Ground state of 24 particles with the logarithmic repulsion −ln r on a cone

24 identical classical particles lie on the cone z = ρ, ρ ≤ 1 (ρ is the distance from the z axis). Each of the 276 pairs adds v = −ln r, with r the straight-line distance. Enclose the lowest energy E₀ over all configurations.

Bounds, including the cost of any other n, are rounded outwards (lower ones down, upper ones up). Gaps come from the printed bounds.

The tangent in r² at r = 1.44 gives v ≥ 0.13535 − 0.24113r² (rounded outwards). All points lie in a ball of squared radius 1, so Σ_pairs r² ≤ 576, and E₀ ≥ −101.6. A regular 24-gon at ρ = 1 has the distances 0.261, 0.518, 0.765, 1, 1.218, 1.414, 1.587, 1.732, 1.848, 1.932, 1.983, 2. Unrounded, they give v = 1.343, 0.6585, 0.2674, 0, −0.1968, −0.3466, −0.4617, −0.5493, −0.6140, −0.6585, −0.6846, −0.6931, so E₀ ≤ −38.13.

The best of 600 numerical descents (point group C1), with its particles grouped by place on the meridian, and with distances and energies from the unrounded positions:
particles | ρ | z | azimuths φ (°) | nearest r | Σv within
1 | 0 | 0 | – | 0.222 | 0
2 | 0.157 | 0.157 | 39 219 | 0.222 | 1.159
21 | 1 | 1 | 0 17 34 51 69 86 103 120 137 154 171 189 206 223 240 257 274 292 309 326 343 | 0.298 | −31.967
Pairs between rows add 3.012 (1 with 2), −7.278 (1 with 3), −11.404 (2 with 3). The total, verified and rounded up, gives E₀ ≤ −46.478.

Let K(x, x′) = Σ_m K_m(s, s′) cos m(φ − φ′), s being the place on the meridian. If each K_m is a positive semidefinite form in a few functions of s, then Σ_ij K, with i = j included, is a sum of squares. Subtracting it and sharing the one-body terms among the pairs gives E₀ ≥ 276 min [v − 2K(x, x′) + W(x) + W(x′)] with W = −K(x, x)/23. With functions adapted to the trial configuration above, a semidefinite program picks K at sampled positions, and the minimum is then bounded rigorously on small cells that cover all positions. Its dual, the relaxed optimum, is a pair distribution that no configuration need have. The table gives its (uncertified) particle count and mean z in zones cut midway between the rows above. Gaps are relative to 24a|v′(a)| = 24.0, with a = 0.298 the median nearest distance.
functions for m = 0, 1, … | relaxed optimum | lower bound | gap | seconds
4 2 1 1 1 | 2.19 at ≈0, 0.26 at 0.33, 21.55 at 0.99 | −59.2 | 53% | 4.4
5 3 3 2 1 1 1 | 1.86 at ≈0, 0.62 at 0.3, 21.52 at 1 | −52.29 | 24% | 6.5
7 5 4 4 3 2 2 1 1 1 1 | 1.38 at ≈0, 1.11 at 0.16, 21.51 at 1 | −47.88 | 5.8% | 7.2
9 7 7 6 5 5 4 3 3 2 2 2 1 1 1 1 | 1.31 at ≈0, 1.29 at 0.15, 21.4 at 1 | −46.785 | 1.3% | 7.5
13 10 10 9 8 7 7 6 5 5 4 4 3 3 3 2 2 1 1 1 1 1 | 1.3 at ≈0, 1.34 at 0.15, 21.36 at 1 | −46.650 | 0.72% | 13

A harmonic costs nothing on a thin ring where its own sum vanishes. On the trial's largest row, the unrounded angles give Σ_ij cos m(φ − φ′) = 0, 0.0003, 0, 3×10⁻⁸, 0, 0, 0, 0, 0, 0, 0, 0, 0, 0 for m = 1 to 14. Of the best kernel's gap of 0.172 (with shares from unrounded values), 71% is the trial's Σ_ij K, led by m = 0 (71%). Passing from sampled positions to whole cells loses 27%, and the rest is pairs above the minimum.

The number n of particles with z < 0.59375 is 3 in the trial and 2.64 in the best kernel's relaxed optimum. Once n is fixed, pairs with two, one or no particles there can have separate minima. For n = 3 a new kernel gives 3 × (−0.183654) + 63 × (−0.147353) + 210 × (−0.174712) ≥ −46.524. One more kernel is made for n = 0 to 2 together and one for n = 4 to 24 together (71 s in all), and each n takes the best bound from any kernel, the earlier ones included:
n | E, at least
0 | −46.242
1 | −45.650
2 | −46.242
3 | −46.524
4 | −45.366
5 | −43.631
6 to 24 | −41.894
Every ground state thus has n = 3, and any other n costs at least 0.23 more. In all, −46.524 ≤ E₀ ≤ −46.478, a gap of 0.19% against the tangent's 230%.